Handy–Bessis bounds for a superconducting island with Josephson energy −10 cos φ − cos 2φ

A superconducting island has H = 4n² + V in units of its charging energy e²/2C, with V = −10 cos φ − cos 2φ. The phase φ has period 2π, and n = −i d/dφ counts Cooper pairs, with no cut-off. V has a local minimum of −11.0 at φ = 0; a local maximum of 9.00 at φ = π. Bound the lowest level, E₀.

Bounds, including derived ones, are rounded outwards (lower ones down, upper ones up). Widths come from the printed numbers.

The lowest state has no node, so cₜ = ∫ψ cos tφ dφ are the moments of a positive measure. For a test function h, (H − E)h = R with
  R = −4h″ + (−10 cos φ − cos 2φ − E)h.
At E = E₀, ∫Rψ dφ = 0. Taking h = cos tφ gives
  −0.5cₜ₊₂ − 5cₜ₊₁ + [4t² − E]cₜ − 5cₜ₋₁ − 0.5cₜ₋₂ = 0
With c₀ = 1, in terms of E and c₁,
  c₂ = −E − 10c₁
  c₃ = −10 + 10E + 107c₁ − 2Ec₁
  c₄ = 99 − 132E + 2E² − 1400c₁ + 40Ec₁
  c₅ = −1710 + 2070E − 40E² + 21803c₁ − 758Ec₁ + 4E²c₁
  c₆ = 29872 − 37893E + 920E² − 4E³ − 398290c₁ + 15520Ec₁ − 120E²c₁

Their Toeplitz matrix must be positive. Where that fails, some h has R > 0, which the integral above forbids at E₀. At E = −7.3,
  h = 3.2 + 2 cos φ + cos 2φ
  h″ = −2 cos φ − 4 cos 2φ
  R = 12.86 − 15.4 cos φ + 10.1 cos 2φ − 6 cos 3φ − 0.5 cos 4φ
R is positive, with minimum 1.1 at φ = 0. As h > 0 too, the local energy E + R/h exceeds E, and E₀ > −7.3 (Barta).
At E = −6.22,
  h = 137 + 162 cos φ + 45 cos 2φ + 7 cos 3φ + cos 4φ
  h″ = −162 cos φ − 180 cos 2φ − 63 cos 3φ − 16 cos 4φ
  R = 19.64 − 23.86 cos φ + 17.4 cos 2φ − 15.46 cos 3φ + 12.72 cos 4φ − 8.5 cos 5φ − 0.5 cos 6φ
R is positive, with minimum 1.4 at φ = 0. Also h > 0, so E₀ > −6.22.
At E = −4,
  h = −2 − 4 cos φ − cos 2φ
  h″ = 4 cos φ + 4 cos 2φ
  R = 12.5 − 5 cos φ + 2 cos 2φ + 7 cos 3φ + 0.5 cos 4φ
R is positive, with minimum 1.7 at φ ≈ ±1.01. Here h changes sign at φ ≈ ±1.87. Kept only where h < 0, so that hR < 0, the test function is a trial state of energy below E, so E₀ < −4.
At E = −6.16,
  h = −132 − 162 cos φ − 44 cos 2φ − 7 cos 3φ − cos 4φ
  h″ = 162 cos φ + 176 cos 2φ + 63 cos 3φ + 16 cos 4φ
  R = 18.88 − 21.42 cos φ + 2.46 cos 2φ + 10.88 cos 3φ − 13.16 cos 4φ + 8.5 cos 5φ + 0.5 cos 6φ
R is positive, with minimum 0.26 at φ ≈ ±0.540. Here h < 0, so the local energy E + R/h is below E, and E₀ < −6.16.
The table has the best bounds found as more moments are used, each with an exactly checked h. Diagonalization guides the search for E. The interval's width is relative to the first excitation energy, E₁ − E₀ ≈ 8.66.

moments up to | largest parity block | E₀ | width | seconds
harmonic 2 | 2 | [−11.1, 9.1] | 2.3 | 0.02
harmonic 4 | 3 | [−7.1, −4.8] | 0.27 | 0.03
harmonic 6 | 4 | [−6.210, −6.165] | 0.0052 | 0.04
harmonic 8 | 5 | [−6.18818, −6.18783] | 4.0×10⁻⁵ | 0.04
harmonic 10 | 6 | [−6.1880043, −6.1880030] | 1.5×10⁻⁷ | 0.04

Perturbation theory about the free island multiplies its lowest state by 1 + h₁ + h₂ + …, with
  h₁ = (40 cos φ + cos 2φ)/16
  h₂ = (7200 cos φ + 14400 cos 2φ + 800 cos 3φ + 9 cos 4φ)/18432
Its partial sums, of the terms as rounded, compare with the best bounds on E₀ as follows.

order | energy term | sum | (sum − nearer bound)/(E₁ − E₀)
0 and 1 | 0 | 0 | 0.71
2 | −401/32 ≈ −12.53 | −12.53 | −0.73
3 | −75/32 ≈ −2.34 | −14.87 | −1.0
4 | ≈ 33.96 | 19.09 | 2.9
5 | ≈ 18.44 | 37.53 | 5.0
6 | ≈ −191.81 | −154.28 | −17

Let E* be the lowest level for V = −5 cos φ − cos 2φ. With test functions h,
  R = −4h″ + (−5 cos φ − cos 2φ − E)h
  −0.5cₜ₊₂ − 2.5cₜ₊₁ + [4t² − E]cₜ − 2.5cₜ₋₁ − 0.5cₜ₋₂ = 0
  c₂ = −E − 5c₁
  c₃ = −5 + 5E + 32c₁ − 2Ec₁
  c₄ = 24 − 57E + 2E² − 325c₁ + 20Ec₁
At E = −2.42,
  h = 415.8 + 383.5 cos φ + 76 cos 2φ + 10 cos 3φ + cos 4φ
  h″ = −383.5 cos φ − 304 cos 2φ − 90 cos 3φ − 16 cos 4φ
  R = 9.486 − 3.68 cos φ − 0.13 cos 2φ − 0.05 cos 3φ + 3.42 cos 4φ − 7.5 cos 5φ − 0.5 cos 6φ
R is positive, with minimum 0.87 at φ ≈ ±1.15. Also h > 0, so E* > −2.42.
At E = −2.39,
  h = −413 − 385 cos φ − 76 cos 2φ − 10 cos 3φ − cos 4φ
  h″ = 385 cos φ + 304 cos 2φ + 90 cos 3φ + 16 cos 4φ
  R = 13.43 − 7.65 cos φ + 3.36 cos 2φ + 1.1 cos 3φ − 3.39 cos 4φ + 7.5 cos 5φ + 0.5 cos 6φ
R is positive, with minimum 2.7 at φ ≈ ±0.600. Here h < 0, so the local energy E + R/h is below E, and E* < −2.39.
Moments up to harmonic 10 put E* in [−2.40705610, −2.40705569], and E* − E₀ in [3.78094690, 3.78094861].